15 bosons on Haldane's sphere at 2l = 8 with V₀ repulsion

N = 15 bosons share the 9 orbitals of one Landau level on a sphere, a finite shell with l = 4. That is the value 2l = (2/3) N − 2 of the Read–Rezayi ν = 3/2 state. With n_m the number of pairs of angular momentum 2l − m (m even), and Haldane's pseudopotentials V_m as coefficients,
H = n₀.
Bound the ground-state energy E.

Bounds are rounded outwards (lower ones down, upper ones up), and the certificate's constant down. Gaps come from the printed numbers.

The 5 numbers n_m ≥ 0 sum to 105. Spread evenly over the pair states they give 39.67, the mean energy of all 490,314 states. The occupations 300090003 of the L_z orbitals give E ≤ 23.87. An unrestricted condensate (70 ms) gives E ≤ 26.37. The best vector in 12,346 occupation states (0.5 s) gives E ≤ 19.19. Gaps to the best upper bound are given as shares of the 20.48 gained below that mean.

Minimizing ⟨H⟩ over mean n_m, under conditions that every state obeys, bounds E from below. The rank-k density multipole has the square G_k = 15 + 2 Σ R_k(m) n_m ≥ 0, where the 6j symbol in R_k(m) = 9(−1)^m{4 4 8−m; 4 4 k} makes it a polynomial in x = (8 − m)(9 − m)/40 − 1: R₁ = x, R₂ = (120 x² + 3 x − 40)/77.
The G_k with k ≤ 1 leave the bound at the trivial 0.
With G₁ and G₂ alone, the minimum 13.33 has n₀ = 40/3, n₂ = 70 and n₈ = 65/3, where R₂ ≈ 0.509, −0.514, 1.000 and G₁ = G₂ = 0. Dually, with rounded multipliers, every V_m ≥ 0.2098 + 0.6852 R₁ + 0.4753 R₂, and Σ R_k n_m ≥ −7.5, so E ≥ 105·0.2098 − 7.5·1.1605 ≥ 13.32.
With G₁, …, G₃ alone, the minimum 16.92 has n₀ = 220/13, n₂ = 635/11, n₄ ≈ 5.35 and n₆ = 25, where R₃ ≈ 0.255, −0.155, 0.474, −0.217 and G₁ = G₂ = G₃ = 0. Dually, again with rounded multipliers, every V_m ≥ 0.2509 + 0.5632 R₁ + 0.4786 R₂ + 0.2154 R₃, so E ≥ 105·0.2509 − 7.5·1.2572 ≥ 16.91.
Each row gives the bound, and the multipole that its minimum violates most, both from unrounded n_m.
conditions | E ≥ | gap | worst multipole | time
G_k, k ≤ 1 | 0.00 | 94% | G₂ = −76 | <1 ms
G_k, k ≤ 2 | 13.33 | 29% | G₃ = −43 | <1 ms
G_k, k ≤ 3 | 16.92 | 11% | all ≥ 0 | <1 ms

A rounded certificate for the full linear program subtracts
0.282 G₁ + 0.239 G₂ + 0.108 G₃
from H, leaving the constant −9.43500 and pair energies ≥ 0.25047. So E ≥ 105·0.25047 − 9.43500 ≥ 16.86. The best trial state's excess of 2.33 over that sits, by unrounded values, in G₃ (61%), G₂ (32%) and n₈ (5%), with the other 2% in smaller terms. The unrounded certificate, which isn't printed, proves the stronger 16.92.

In all, 16.92 ≤ E ≤ 19.19, with the lower bound from the unrounded certificate.

The mean n_m at each optimum, and the structure factor from all the unrounded n_m (uncertified):
m | x | spread evenly | linear program | best trial
0 | 0.80 | 39.67 | 16.92 | 19.18
2 | 0.05 | 30.33 | 57.73 | 49.55
4 | −0.50 | 21.00 | 5.35 | 16.75
6 | −0.85 | 11.67 | 25.00 | 17.11
8 | −1.00 | 2.33 | 0 | 2.40
G_k/15 for k = 1, …, 8, linear program: 0, 0, 0, 3.33, 5.54, 1.17, 2.54, 2.81.
Best trial: 0.00, 0.20, 0.87, 3.09, 3.87, 2.36, 2.49, 2.74.

With the same H and other fluxes:
2l | E ≥ | E ≤
6 | 24.54 | 26.49
7 | 20.00 | 23.19
8 | 16.92 | 19.19
9 | 13.97 | 16.96
The cusp E(7) + E(9) − 2E(8) lies between −4.41 and 6.31, which leaves its sign open.